Glauber dynamics of a lattice gas on the anisotropic triangular lattice

Every site of the anisotropic triangular lattice (each site has 4 slanted bonds and 2 horizontal bonds) has a particle (●) or none (○). A configuration's weight has a factor 1/4 per slanted bond with both ends occupied, 1/2 per horizontal bond with both ends occupied and 1/4 per particle. At rate 1 each site is redrawn given the rest. Bound the generator's least nonzero decay rate Δ, for all large periodic systems whose sides are multiples of 6 cells.

All bounds and ranges are rounded outwards (lower limits down, upper ones up). The percentage width comes from the printed bounds.

Dobrushin's bound. A one-site difference between two coupled copies heals at rate 1. It spreads to a neighbour no faster than its influence, the total variation by which it changes that neighbour's law. So Δ ≥ 1 − Σ influence. Throughout, outside neighbours are treated as independent, even if shared or adjacent, which only adds cases. A site's law, as one neighbour (the partner) changes, with one row for each value of its odds:
other neighbours | odds ●:○ without the partner | P(●) if the partner is ●, ○ | influence (decimals rounded up)
slanted bond (largest only):
slanted ●●●, horizontal ●○ | 1:512 | 1/2049, 1/513 | 0.0015
slanted ●●●, horizontal ○○ | 1:256 | 1/1025, 1/257 | 0.0030
slanted ●●○, horizontal ●○ | 1:128 | 1/513, 1/129 | 128/22059
slanted ●●○, horizontal ○○ | 1:64 | 1/257, 1/65 | 192/16705
slanted ●○○, horizontal ●○ | 1:32 | 1/129, 1/33 | 32/1419
slanted ●○○, horizontal ○○ | 1:16 | 1/65, 1/17 | 48/1105
slanted ○○○, horizontal ●○ | 1:8 | 1/33, 1/9 | 8/99
slanted ○○○, horizontal ○○ | 1:4 | 1/17, 1/5 | 12/85
horizontal bond (largest only):
slanted ●●●○, horizontal ● | 1:512 | 1/1025, 1/513 | 0.00098
slanted ●●●○, horizontal ○ | 1:256 | 1/513, 1/257 | 0.0020
slanted ●●○○, horizontal ● | 1:128 | 1/257, 1/129 | 128/33153
slanted ●●○○, horizontal ○ | 1:64 | 1/129, 1/65 | 64/8385
slanted ●○○○, horizontal ● | 1:32 | 1/65, 1/33 | 32/2145
slanted ●○○○, horizontal ○ | 1:16 | 1/33, 1/17 | 16/561
slanted ○○○○, horizontal ● | 1:8 | 1/17, 1/9 | 8/153
slanted ○○○○, horizontal ○ | 1:4 | 1/9, 1/5 | 4/45
Here 1 − (4·12/85 + 2·4/45) gives Δ ≥ 197/765.

Pairs. Minus the generator is a sum H of projectors hₓ = 1 − (conditional average over site x), which commute unless adjacent, so H² ≥ H + Σ{h,h′} over bonds. Also {h,h′} ≥ −c(h + h′), with c the two sites' maximal correlation given the rest. The largest distinct values:
bond | their odds without each other | joint weights | c²
slanted | 1:4, 1:4 | [[1,16], [16,64]] | 192²/(17·80·17·80) = 144/7225
horizontal | 1:4, 1:4 | [[1,8], [8,32]] | 32²/(9·40·9·40) = 16/2025
So the largest c on each bond equals the largest influence, and this gains nothing on Dobrushin.

The coefficient of h may depend on the other sites, which h leaves alone. An exact check shows {h,h′} + ah + a′h′ ≥ 0 with these a, listed by the site's odds without its partner, for partner ●, ○:
slanted bond: 1:1024 → −0.43, 1.37; 1:512 → −0.72, 0.07; 1:256 → 0.03, 0.01; 1:128 → 0.16, 0.01; 1:64 → 0.2, 0.02; 1:32 → 0.28, 0.03; 1:16 → 0.29, 0.04; 1:8 → 0.41, 0.07; 1:4 → 0.44, 0.12
horizontal bond: 1:2048 → 0.91, 2.74; 1:1024 → 0.74, 0.24; 1:512 → −0.42, 0.07; 1:256 → 0.02, 0.01; 1:128 → 0.1, 0.01; 1:64 → 0.04, 0.01; 1:32 → 0.15, 0.02; 1:16 → 0.13, 0.03; 1:8 → 0.23, 0.05; 1:4 → 0.29, 0.07
Over its bonds, a site's a add up, for example, to −4·0.43 + 2·0.91 = 0.1 amid slanted ●●●●, horizontal ●●; 2·0.02 + 2·0.29 + 2·0.01 = 0.64 amid slanted ●●○○, horizontal ○○; 3·0.03 + 0.41 + 0.02 + 0.13 = 0.65 amid slanted ●○○○, horizontal ●○; 3·0.04 + 0.44 + 2·0.03 = 0.62 amid slanted ●○○○, horizontal ○○; 4·0.04 + 2·0.23 = 0.62 amid slanted ○○○○, horizontal ●●; 4·0.07 + 0.05 + 0.29 = 0.62 amid slanted ○○○○, horizontal ●○; 4·0.12 + 2·0.07 = 0.62 amid slanted ○○○○, horizontal ○○. The largest possible sum is 0.65, so Δ ≥ 0.35.

Clusters. A semidefinite program shares the products in H² among the bonds and the connected sets of k sites, so that each set's Σb{h,h′} + Σah is ≥ 0 for every boundary. Then Δ ≥ 1 − Σa, summed over the sets that contain a site.
k | shapes | boundary cases | Δ ≥ (each a constant) | Δ ≥ (each a depends on the neighbours) | unknowns in the latter | seconds
2 | 2 | 100 | 0.257 | 0.397 | 38 | 0.07
3 | 4 | 1662 | 0.600 | 0.638 | 244 | 8
Without the positive products of non-neighbours, k = 3 gives 0.638.

Upper bound. Δ ≤ ⟨H²⟩/⟨H⟩ for any test function. Take Σεₓuₓ, with u = 1, 0 on ●, ○ and ε having phases in multiples of π/3 whose differences have mean cosine −1/2 on slanted bonds and −1/2 on horizontal bonds (averaging over the pattern's symmetric images gives every such bond that mean). With dₓ = hₓuₓ, the ratio is 1 + 2Σ_bonds Re(ε*ε′)⟨dd′⟩/Σ_sites |ε|²⟨d²⟩. Each average lies between its extremes over all boundary conditions of a surrounding patch:
patch | ⟨d²⟩ | ⟨dd′⟩ slanted | ⟨dd′⟩ horizontal | Δ ≤
10 sites (0.05 s) | 0.09 to 0.148 | 0.0087 to 0.0189 | 0.0055 to 0.0127 | 0.846
14 sites (0.1 s) | 0.09 to 0.13 | 0.0087 to 0.0163 | 0.00561 to 0.0099 | 0.823
20 sites (2 s) | 0.092 to 0.105 | 0.0088 to 0.0123 | 0.00563 to 0.00801 | 0.779
Per cell, the last is 1 + (−2·0.0088 − 0.00563)/(0.105). So 0.638 ≤ Δ ≤ 0.779, a width of 18% of the upper bound.